LiB⁷⁺ at a bond length of 0.6: bounding the mean inverse distance from the nucleus of charge 3 from both sides by a moment bootstrap

An electron moves around two fixed nuclei on the z axis: A, of charge 5, at z = −0.3, and B, of charge 3, at z = 0.3. The boron nucleus is A, not B. The electron's distances are a from A and b from B. E is the ground-state energy. In atomic units, without the constant Coulomb energy between A and B,
  H = −∇²/2 + V, with V = −5/a − 3/b.
Take it as known from a trial state that E ≤ −17.8042. The trial state's other means are not bounds, however. The task is to bound the mean inverse distance from the nucleus of charge 3 in the exact state, without a basis set.

The configurations are |a − b| ≤ 0.6 ≤ a + b. Let c = (a² + b² − 0.36)/(2ab), the cosine of the angle between the directions to A and B. The lowest state is unique and has no nodes, so it is a function of a and b. With Δ = ∇²,
  |∇a|² = 1, |∇b|² = 1, ∇a·∇b = c, Δa = 2/a, Δb = 2/b.
The quantity to bound is the mean of O = 1/b. In the trial state, which comes from a large variational calculation, this mean is about 1.97 (computed).

Let ψ be the lowest state, ⟨X⟩ the mean of X with weight |ψ|², and g = ∇ ln ψ. For any function f, ⟨f(H − E)⟩ = 0, which after integrating by parts reads
  ⟨f|g|²/2 + f(V − E) − Δf/4⟩ = 0.
For any vector field Y, integrating by parts gives
  ⟨Y·g + div Y/2⟩ = 0,
where div(h∇v) = ∇h·∇v + hΔv. Here Y and ∇f must stay bounded near the charges, have no jumps, and grow at most like a power, so that no boundary term is left. The bootstrap keeps a few of these identities, forgets that they come from a wave function, and allows any probability distribution of the configuration and of g that satisfies them. The bound is the most extreme mean of any allowed distribution. An identity that this distribution already satisfies can't improve it alone. One that it violates may not either, if other distributions tie with it. To prove a bound, add the identities with multipliers, so that f and Y become sums. Completing the square in g gives
  ⟨f(V − E) − Δf/4 + div Y/2 − |Y|²/(2f)⟩ ≤ 0, provided that f ≥ 0.
As f ≥ 0, this stays true with E raised to −17.8042. Call the function in these brackets U. Then if O + U ≥ C everywhere, ⟨O⟩ ≥ C, and if O − U ≤ C everywhere, ⟨O⟩ ≤ C. “Proved” means that this was verified rigorously for all configurations by Bernstein subdivision. Proved bounds are rounded outwards. Limits are for ε → 0⁺, and a vanishing probability can still add to a mean that is large there. The distributions are rounded, so they meet even the kept identities only to within about 3% of their terms.

Each round scans a list of 27 simple identities (26 for the upper bound) for single additions, taking each f with its matching Y. It also looks for groups, by adding all the identities up to some degree and, if they gain, dropping the least useful in turn. It sets aside additions that gain too little, are numerically doubtful, or would bring more than 6 new identities or 14 in all. Of the rest it keeps the one with the largest estimate of ln(old gap/new gap)/(n + 1), even if another has a better bound. Here n is the number of identities added, and the gap is to the trial state's mean of O. Any other additions shown are picked afterwards, and only if their bounds are worse and don't nearly tie. The tests on the distributions also come afterwards, and play no part in the choice.

First the lower bound. Start with (1), (2) and (3):
  (1) f = 1: ⟨|g|²⟩/2 − 5⟨1/a⟩ − 3⟨1/b⟩ − E = 0.
  (2) Y = ∇a: ⟨∇a·g⟩ + ⟨1/a⟩ = 0.
  (3) Y = ∇b: ⟨∇b·g⟩ + ⟨1/b⟩ = 0.
With f = 0.3333 and Y = 1.667∇a, ⟨O⟩ ≥ 1.765 is proved.
The allowed distribution with the smallest ⟨O⟩ is about this one (computed), which no wave function has:
  probability 0.466 at a = 0.3, b = 0.7 (on the side of A), with g = −5∇a
  probability 0.32 at a = 0.2, b = 0.8 (on the axis, on the side of A), with g = −5∇a
  probability 0.18 at a = 0.1, b = 0.5 (between A and B, on the side of A), with g = −5∇a
  probability 0.034 at a = 0.5, b = 0.1 (between A and B, on the side of B), with g = −5∇a

Round 1. Some of the candidate identities, tested on this distribution with E = −17.8042:
  (4) f = a²: ⟨a²|g|²⟩/2 − 3/2 − 3⟨a²/b⟩ − 5⟨a⟩ − E⟨a²⟩ = 0.
    Here the left side is 0.81 − 1.50 − 0.49 − 1.19 + 1.16 ≈ −1.21.
  (5) Y = a²∇a: ⟨a²∇a·g⟩ + 2⟨a⟩ = 0.
    Here the left side is −0.325 + 0.478 ≈ 0.153.
  (6) Y = a²∇b: ⟨a²∇b·g⟩ + ⟨a²/b⟩ + ⟨ac⟩ = 0.
    Here the left side is −0.122 + 0.165 + 0.102 ≈ 0.145.
  (7) f = b: ⟨b|g|²⟩/2 − ⟨1/b⟩/2 − 3 − 5⟨b/a⟩ − E⟨b⟩ = 0.
    Here the left side is 8.4 − 0.9 − 3.0 − 16.4 + 12.0 ≈ 0.1.
  (8) Y = b∇a: ⟨b∇a·g⟩ + ⟨b/a⟩ + ⟨c⟩/2 = 0.
    Here the left side is −3.38 + 3.27 + 0.18 ≈ 0.07.
  (9) Y = a∇a: ⟨a∇a·g⟩ + 3/2 = 0.
    Here the left side is −1.19 + 1.50 ≈ 0.31.
  (10) f = a: ⟨a|g|²⟩/2 − ⟨1/a⟩/2 − 5 − 3⟨a/b⟩ − E⟨a⟩ = 0.
    Here the left side is 2.99 − 2.51 − 5.00 − 1.46 + 4.25 ≈ −1.73.
  (11) Y = a∇b: ⟨a∇b·g⟩ + ⟨a/b⟩ + ⟨c⟩/2 = 0.
    Here the left side is −0.511 + 0.486 + 0.175 ≈ 0.150.
  (12) Y = b∇b: ⟨b∇b·g⟩ + 3/2 = 0.
    Here the left side is −1.67 + 1.50 ≈ −0.17.
Adding identities to those kept so far would give (computed):
  (4), (5) and (6): no gain (meaning under about 1% of what is left to gain)
  (7), (8) and (9): ⟨O⟩ ≥ 1.882
  (9), (10) and (11): no gain
  (7), (8) and (12): ⟨O⟩ ≥ 1.775
Keep (7), (8) and (9). Leaving one of them out would give, for example (computed):
  (7) and (8) alone: no gain
  (7) and (9) alone: no gain
With f = 0.3677 + 0.653b and Y = (1.4 − 0.13a + 4b)∇a + 0.54∇b, ⟨O⟩ ≥ 1.878 is proved.
The allowed distribution with the smallest ⟨O⟩ is about this one (computed), which no wave function has:
  probability 0.32 at a = 0.15, b = 0.56 (on the side of A), with g = −4.94∇a − 0.74∇b
  probability 0.31 at a = 0.29, b = 0.89 (on the axis, on the side of A), with g = −5.19∇a − 0.57∇b
  probability 0.25 at a = 0.589, b = 0.341 (on the side of B), with g = −4.55∇a − 0.91∇b
  probability 0.12 at a = 0.085, b = 0.515 (between A and B, on the side of A), with g = −4.9∇a − 0.77∇b

Round 2. Some of the candidate identities, tested on this distribution with E = −17.8042:
  (11) as above.
    Here the left side is −0.784 + 0.638 + 0.104 ≈ −0.042.
  (12) as above.
    Here the left side is −1.52 + 1.50 ≈ −0.02.
  (10) as above.
    Here the left side is 3.89 − 2.52 − 5.00 − 1.92 + 5.26 ≈ −0.29.
  (13) f = ab: ⟨ab|g|²⟩/2 − ⟨a/b⟩/2 − ⟨b/a⟩/2 − 3⟨a⟩ − 5⟨b⟩ − ⟨c⟩/2 − E⟨ab⟩ = 0.
    Here the left side is 2.29 − 0.32 − 1.51 − 0.89 − 3.01 − 0.10 + 2.89 ≈ −0.65.
  (5) as above.
    Here the left side is −0.603 + 0.591 ≈ −0.012.
  (14) Y = ab∇a: ⟨ab∇a·g⟩ + 3⟨b⟩/2 + ⟨ac⟩/2 = 0.
    Here the left side is −0.853 + 0.903 + 0.055 ≈ 0.105.
  (15) Y = ab∇b: ⟨ab∇b·g⟩ + 3⟨a⟩/2 + ⟨bc⟩/2 = 0.
    Here the left side is −0.545 + 0.443 + 0.105 ≈ 0.003.
Adding identities to those kept so far would give (computed):
  (11): no gain
  (5), (10), (11), (12) and (13): ⟨O⟩ ≥ 1.908
  (13), (14) and (15): ⟨O⟩ ≥ 1.884
Keep (5), (10), (11), (12) and (13). Leaving one of them out would give, for example (computed):
  (10), (11), (12) and (13) alone: ⟨O⟩ ≥ 1.903
  (5), (10), (12) and (13) alone: ⟨O⟩ ≥ 1.901
With f = 0.6571 − 0.36a + 0.644b + 0.034ab and Y = (2.65 − 1.92a + 4b − 0.2a²)∇a + (0.652 + 0.3a − 0.09b)∇b, ⟨O⟩ ≥ 1.905 is proved.
One more round was tried, but did not end in a better proved bound.

Now the upper bound. Start with (1), (2) and (3).
With f = 0.2 and Y = ∇a + 1.6∇b, ⟨O⟩ ≤ 13.4 is proved.
The allowed distribution with the largest ⟨O⟩ is about this one (computed), which no wave function has:
  probability 1 at a = 0.2, b = 0.8 (on the axis, on the side of A), with g = −5∇a − 8∇b
  probability 12ε at a = 0.6 + ε, b = ε (at B), with g = −5∇a − 8∇b
  probability 8.3ε at a = ε, b = 0.6 + ε (at A), with g = −5∇a − 8∇b

Round 1. Some of the candidate identities, tested on this distribution with E = −17.8042:
  (10) as above.
    Here the left side is 16.9 − 6.7 − 5.0 − 22.4 + 3.6 ≈ −13.6.
  (11) as above.
    Here the left side is −2.60 + 7.45 + 0.50 ≈ 5.35.
Adding identities to those kept so far would give (computed):
  (10) and (11): ⟨O⟩ ≤ 4.4
Keep (10) and (11). Leaving one of them out would give, for example (computed):
  (10) alone: no gain
With f = 0.03 + 0.671a and Y = 0.74∇a + (4a − 0.09)∇b, ⟨O⟩ ≤ 4.6 is proved.
The allowed distribution with the largest ⟨O⟩ is about this one (computed), which no wave function has:
  probability 0.74 at a = 0.175, b = 0.775 (on the axis, on the side of A), with g = −5.02∇a − 4.14∇b
  probability 0.26 at a = 0.055, b = 0.545 (between A and B, on the side of A), with g = −11.1∇a − 1.9∇b
  probability 3ε at a = 0.6 + ε, b = ε (at B), with g = −1.71∇a − 5.34∇b
  probability 0.2ε at a = 1/ε, b = 1/ε + 0.6 (far away, on the axis, on the side of A), with g = −5.96∇b

Round 2. Some of the candidate identities, tested on this distribution with E = −17.8042:
  (9) as above.
    Here the left side is −2.51 + 1.50 ≈ −1.01.
  (12) as above.
    Here the left side is −5.14 + 1.50 ≈ −3.64.
Adding identities to those kept so far would give (computed):
  (9): ⟨O⟩ ≤ 3.88
  (12): ⟨O⟩ ≤ 3.55
  (9) and (12): ⟨O⟩ ≤ 3.19
Keep (9) and (12). With f = 0.323 + 0.24a and Y = (2.1 − 2a)∇a + (0.25 + 3.6a − 0.5b)∇b, ⟨O⟩ ≤ 3.21 is proved.
The allowed distribution with the largest ⟨O⟩ is about this one (computed), which no wave function has:
  probability 0.52 at a = 0.183, b = 0.659 (on the side of A), with g = −4.73∇a − 1.58∇b
  probability 0.32 at a = 0.7, b = 0.3 (on the side of B), with g = −1.4∇a − 5.34∇b
  probability 0.15 at a = 0.105, b = 0.495 (between A and B, on the side of A), with g = −5.43∇a − 1.1∇b
  probability 0.01 at a = 0.59, b = 0.01 (between A and B, on the side of B), with g = −1.98∇a − 5.1∇b

Round 3. Some of the candidate identities, tested on this distribution with E = −17.8042:
  (13) as above.
    Here the left side is 2.35 − 0.76 − 1.36 − 1.02 − 2.57 − 0.12 + 2.45 ≈ −1.03.
  (15) as above.
    Here the left side is −0.606 + 0.511 + 0.065 ≈ −0.030.
  (14) as above.
    Here the left side is −0.657 + 0.770 + 0.069 ≈ 0.182.
  (8) as above.
    Here the left side is −2.59 + 2.72 + 0.12 ≈ 0.25.
Adding identities to those kept so far would give (computed):
  (8): ⟨O⟩ ≤ 3.06
  (13), (14) and (15): ⟨O⟩ ≤ 2.61
Keep (13), (14) and (15). Leaving one of them out would give, for example (computed):
  (13) and (15) alone: no gain
  (13) and (14) alone: no gain
With f = 0.694 + 0.53a + 0.06ab and Y = (4 − 4a + 7.7ab)∇a + (0.15 + 7.2a + 0.3b − 8ab)∇b, ⟨O⟩ ≤ 2.63 is proved.
The allowed distribution with the largest ⟨O⟩ is about this one (computed), which no wave function has:
  probability 0.255 at a = 0.192, b = 0.616 (on the side of A), with g = −5.16∇a − 0.96∇b
  probability 0.25 at a = 0.606, b = 0.192 (on the side of B), with g = −2.42∇a − 3.56∇b
  probability 0.23 at a = 0.14, b = 0.74 (on the axis, on the side of A), with g = −5.47∇a − 0.71∇b
  probability 0.2 at a = 0.16, b = 0.44 (between A and B, on the side of A), with g = −4.98∇a − 1.1∇b
  probability 0.052 at a = 1.04, b = 0.44 (on the axis, on the side of B), with g = −2.64∇a − 3.23∇b
  probability 0.013 at a = 1.91, b = 1.9 (on the side of B), with g = −12.6∇a + 7.57∇b
  probability 0.0025ε² at a = 1/ε, b = 1/ε + 0.6 (far away, on the axis, on the side of A), with g = −128∇a + 133∇b

Round 4. Some of the candidate identities, tested on this distribution with E = −17.8042:
  (16) f = ab²: ⟨ab²|g|²⟩/2 − 3⟨a⟩/2 − ⟨b²/a⟩/2 − 3⟨ab⟩ − 5⟨b²⟩ − ⟨bc⟩ − E⟨ab²⟩ = 0.
    Here the left side tends to +∞.
  (17) Y = ab²∇a: ⟨ab²∇a·g⟩ + 3⟨b²⟩/2 + ⟨abc⟩ = 0.
    Here the left side tends to +∞.
  (7) as above.
    Here the left side is 7.6 − 1.3 − 3.0 − 13.5 + 9.1 ≈ −1.1.
  (8) as above.
    Here the left side is −2.66 + 2.70 + 0.10 ≈ 0.14.
  (18) Y = ab²∇b: ⟨ab²∇b·g⟩ + 2⟨ab⟩ + ⟨b²c⟩/2 = 0.
    Here the left side tends to +∞.
  (5) as above.
    Here the left side is −0.956 + 0.687 ≈ −0.269.
Adding identities to those kept so far would give (computed):
  (7) and (8): ⟨O⟩ ≤ 2.43
  (16), (17) and (18): ⟨O⟩ ≤ 2.22
  (8): ⟨O⟩ ≤ 2.57
  (5): ⟨O⟩ ≤ 2.44
Keep (16), (17) and (18). Leaving one of them out would give, for example (computed):
  (16) and (17) alone: ⟨O⟩ ≤ 2.40
  (16) and (18) alone: ⟨O⟩ ≤ 2.23
With f = 0.378 + 1.177a − 2.26ab + 0.95ab² and Y = (2.04 − 0.2a + 1.6ab − 2ab²)∇a + (0.563 + 5.2a − 0.3b − 12.6ab + 7ab²)∇b, ⟨O⟩ ≤ 2.23 is proved.

Together, 1.905 ≤ ⟨O⟩ ≤ 2.23.